Casimir bounds for a Heisenberg magnet in a field on an infinite decorated chain of four sites per cell

Site i has spin sᵢ and spin vector Sᵢ (ħ = 1). H is the sum of h over all shifts of the site numbers by multiples of 4. Enclose the ground-state energy per cell, e₀, for
  h = 4S₁·S₂ + 5S₁·S₄ + 4S₁·S₆ + 3S₂·S₃ + 4S₂·S₅ + 4S₂·S₇ + 5S₃·S₆ + 3S₃·S₈ − 22(S₁ᶻ + S₂ᶻ + S₃ᶻ + S₄ᶻ), with spin 1/2 on sites 1 and 4; 1 on sites 2 and 3

Bounds are rounded outwards (lower ones down, upper ones up). Percentages come from the rounded numbers as printed.

Giving each term its own lowest eigenvalue, e₀ ≥ −435/4. Larger blocks can do better, and the addition of angular momenta solves some of them. Translates of a term count as the same term.

If the spins of two groups of sites add up to p ≥ q, the scalar product of their spin vectors is at least −q(p + 1). Two groups of sites whose spins add up to p and q have, at total spin S, a scalar product of at least [S(S+1) − p(p+1) − q(q+1)]/2. When a block's field μ equals one of its allowed values of S, S(S+1)/2 − μS is least there. Allowing single bonds to take shares of the field, write h as the sum of the left sides in
  (25/2)(−S₁ᶻ) ≥ −25/4
  (25/2)(−S₄ᶻ) ≥ −25/4
  S₅·S₂ ≥ −(1/2)·2 = −1
  3[S₅·S₂ − (3/2)(S₂ + S₅)ᶻ] ≥ 3[(15/4 − 3/4 − 2)/2 − 9/4] = −21/4
  4S₁·S₂ ≥ −4·(1/2)·2 = −4
  5[S₁·S₄ − (S₁ + S₄)ᶻ] ≥ 5[(2 − 2·(3/4))/2 − 1] = −15/4
  4S₁·S₆ ≥ −4
  (7/2)[S₆·S₃ − (S₃ + S₆)ᶻ] ≥ (7/2)[(2 − 2·2)/2 − 1] = −7
  (3/2)[S₆·S₃ − 2(S₃ + S₆)ᶻ] ≥ (3/2)[(6 − 2·2)/2 − 4] = −9/2
  3[S₂·S₃ − (S₂ + S₃)ᶻ] ≥ 3[(2 − 2·2)/2 − 1] = −6
  4[S₂·S₇ − 2(S₂ + S₇)ᶻ] ≥ 4[(6 − 2·2)/2 − 4] = −12
  3[S₃·S₈ − (3/2)(S₃ + S₈)ᶻ] ≥ 3[(15/4 − 2 − 3/4)/2 − 9/4] = −21/4
The shared terms add up: −25/2 − 3·(3/2) − 5 = −22 for S₁ᶻ; −25/2 − 5 − 3·(3/2) = −22 for S₄ᶻ; 1 + 3 = 4 for S₂·S₅; −3·(3/2) − 7/2 − (3/2)·2 − 3 − 4·2 = −22 for S₂ᶻ; 7/2 + 3/2 = 5 for S₃·S₆; −7/2 − (3/2)·2 − 3 − 4·2 − 3·(3/2) = −22 for S₃ᶻ. So e₀ ≥ −261/4 = −65.25.

Allowing stars (a site with some of its neighbours), write h as the sum of the left sides in
  (59/6)(−S₄ᶻ) ≥ −59/12
  5[S₁·S₄ − (S₁ + S₄)ᶻ] ≥ −15/4
  (1/3)[S₃·S₈ − (3/2)(S₃ + S₈)ᶻ] ≥ (1/3)[(15/4 − 2 − 3/4)/2 − 9/4] = −7/12
  S₆·(S₁ + S₅) − (S₁ + S₅ + S₆)ᶻ ≥ (2 − 2·2)/2 − 1 = −2
  (23/18)[S₆·(S₁ + S₇) − (3/2)(S₁ + S₆ + S₇)ᶻ] ≥ (23/18)[(15/4 − 2 − 15/4)/2 − 9/4] = −299/72
  (17/18)[S₆·(S₁ + S₁₁) − (3/2)(S₁ + S₆ + S₁₁)ᶻ] ≥ (17/18)[(15/4 − 2 − 15/4)/2 − 9/4] = −221/72
  (29/9)[S₆·(S₃ + S₉) − (3/2)(S₃ + S₆ + S₉)ᶻ] ≥ (29/9)[(15/4 − 2 − 15/4)/2 − 9/4] = −377/36
  (20/9)[S₂·(S₁ + S₇) − (3/2)(S₁ + S₂ + S₇)ᶻ] ≥ (20/9)[(15/4 − 2 − 15/4)/2 − 9/4] = −65/9
  (5/6)[S₂·(S₃ + S₇) − 2(S₂ + S₃ + S₇)ᶻ] ≥ (5/6)[(6 − 2 − 6)/2 − 4] = −25/6
  (7/9)[S₆·(S₁ + S₅ + S₉) − (3/2)(S₁ + S₅ + S₆ + S₉)ᶻ] ≥ (7/9)[(15/4 − 2 − 15/4)/2 − 9/4] = −91/36
  (8/9)[S₃·(S₂ + S₈) − (5/2)(S₂ + S₃ + S₈)ᶻ] ≥ (8/9)[(35/4 − 2 − 15/4)/2 − 25/4] = −38/9
  (16/9)[S₃·(S₆ + S₈) − (5/2)(S₃ + S₆ + S₈)ᶻ] ≥ (16/9)[(35/4 − 2 − 15/4)/2 − 25/4] = −76/9
Here −59/6 − 5 − (1/3)·(3/2) − (8/9)·(5/2) − (16/9)·(5/2) = −22 for S₄ᶻ; −5 − 1·2 − (23/18)·(3/2) − (17/18)·(3/2) − (29/9)·(3/2) − (20/9)·(3/2) − (7/9)·(9/2) = −22 for S₁ᶻ; 1/3 + 8/9 + 16/9 = 3 for S₃·S₈; −(1/3)·(3/2) − (23/18)·(3/2) − (17/18)·(3/2) − (29/9)·(3/2) − (20/9)·(3/2) − (5/6)·4 − (8/9)·(5/2) − (16/9)·(5/2) = −22 for S₃ᶻ; 1 + 23/18 + 17/18 + 7/9 = 4 for S₁·S₆; 1 + 20/9 + 7/9 = 4 for S₁·S₂; −1 − (23/18)·(3/2) − (17/18)·(3/2) − (29/9)·(3/2) − (20/9)·(3/2) − (5/6)·2 − (7/9)·(3/2) − (8/9)·(5/2) − (16/9)·(5/2) = −22 for S₂ᶻ; 23/18 + 5/6 + 8/9 = 3 for S₂·S₃; 17/18 + 20/9 + 5/6 = 4 for S₂·S₇; 29/9 + 16/9 = 5 for S₃·S₆; 29/9 + 7/9 = 4 for S₂·S₅. So e₀ ≥ −1999/36 ≥ −55.5278.

Allowing bipartite blocks (two groups with every bond between them), write h as the sum of the left sides in
  (433/34)(−S₄ᶻ) ≥ −433/68
  (77/17)[S₁·S₄ − (S₁ + S₄)ᶻ] ≥ (77/17)[(2 − 2·(3/4))/2 − 1] = −231/68
  (43/17)[S₃·S₈ − (3/2)(S₃ + S₈)ᶻ] ≥ (43/17)[(15/4 − 2 − 3/4)/2 − 9/4] = −301/68
  (5/34)[S₆·(S₁ + S₃) − (3/2)(S₁ + S₃ + S₆)ᶻ] ≥ (5/34)[(15/4 − 2 − 15/4)/2 − 9/4] = −65/136
  (5/34)[S₆·(S₃ + S₉) − (3/2)(S₃ + S₆ + S₉)ᶻ] ≥ −65/136
  (27/34)[S₆·(S₃ + S₁₁) − 2(S₃ + S₆ + S₁₁)ᶻ] ≥ (27/34)[(6 − 2 − 6)/2 − 4] = −135/34
  (2/17)[S₆·(S₁ + S₃ + S₉) − 2(S₁ + S₃ + S₆ + S₉)ᶻ] ≥ (2/17)[(6 − 2 − 6)/2 − 4] = −10/17
  (7/17)[S₆·(S₁ + S₅ + S₉) − (3/2)(S₁ + S₅ + S₆ + S₉)ᶻ] ≥ (7/17)[(15/4 − 2 − 15/4)/2 − 9/4] = −91/68
  (30/17)[(S₅ + S₇)·(S₂ + S₁₀) − (5/2)(S₂ + S₅ + S₇ + S₁₀)ᶻ] ≥ (30/17)[(35/4 − 15/4 − 6)/2 − 25/4] = −405/34
  (8/17)[(S₆ + S₈)·(S₃ + S₅) − 2(S₃ + S₅ + S₆ + S₈)ᶻ] ≥ (8/17)[(6 − 2·(15/4))/2 − 4] = −38/17
  (2/17)[(S₂ + S₆)·(S₁ + S₃ + S₅) − 3(S₁ + S₂ + S₃ + S₅ + S₆)ᶻ] ≥ (2/17)[(12 − 2·6)/2 − 9] = −18/17
  (49/34)[(S₂ + S₆)·(S₁ + S₃ + S₅ + S₇) − 3(S₁ + S₂ + S₃ + S₅ + S₆ + S₇)ᶻ] ≥ (49/34)[(12 − 6 − 12)/2 − 9] = −294/17
Here −433/34 − 77/17 − (43/17)·(3/2) − (8/17)·2 = −22 for S₄ᶻ; 77/17 + 8/17 = 5 for S₁·S₄; −77/17 − (5/34)·(3/2) − (5/34)·(3/2) − (2/17)·4 − (7/17)·(9/2) − (30/17)·(5/2) − (8/17)·2 − (2/17)·6 − (49/34)·6 = −22 for S₁ᶻ; 43/17 + 8/17 = 3 for S₃·S₈; −(43/17)·(3/2) − (5/34)·(3/2) − (5/34)·(3/2) − (27/34)·4 − (2/17)·2 − (30/17)·(5/2) − (8/17)·2 − (2/17)·3 − (49/34)·6 = −22 for S₃ᶻ; 5/34 + 2/17 + 7/17 + 30/17 + 2/17 + 49/34 = 4 for S₁·S₆, S₂·S₅; 5/34 + 5/34 + 27/34 + 2/17 + 30/17 + 8/17 + 2/17 + 49/34 = 5 for S₃·S₆; −(5/34)·(3/2) − (5/34)·(3/2) − (27/34)·2 − (2/17)·2 − (7/17)·(3/2) − (30/17)·5 − (8/17)·2 − (2/17)·6 − (49/34)·6 = −22 for S₂ᶻ; 27/34 + 30/17 + 49/34 = 4 for S₂·S₇; 7/17 + 8/17 + (2/17)·2 + (49/34)·2 = 4 for S₁·S₂; 2/17 + (49/34)·2 = 3 for S₂·S₃. So e₀ ≥ −3641/68 ≥ −53.5442.

For an upper bound, take coherent spins in a plane that contains the field, with sites 1 to 4 at 330°, 60°, 330°, 0° from the field in every cell. Each bond gives its coupling times sᵢsⱼ times a cosine, and each site its field term with sᵢ times a cosine. Leaving out any zeros, ⟨h⟩ = (5/4)·(√3/2) + (3/2)·(√3/2) − 11·(√3/2) − 22·(1/2) − 22·(√3/2) − 11 = −22 − 121√3/8 ≤ −48.1972.

Hence −53.5442 ≤ e₀ ≤ −48.1972, a gap of 11% of the trial energy's depth below the spectrum's mean (at 0).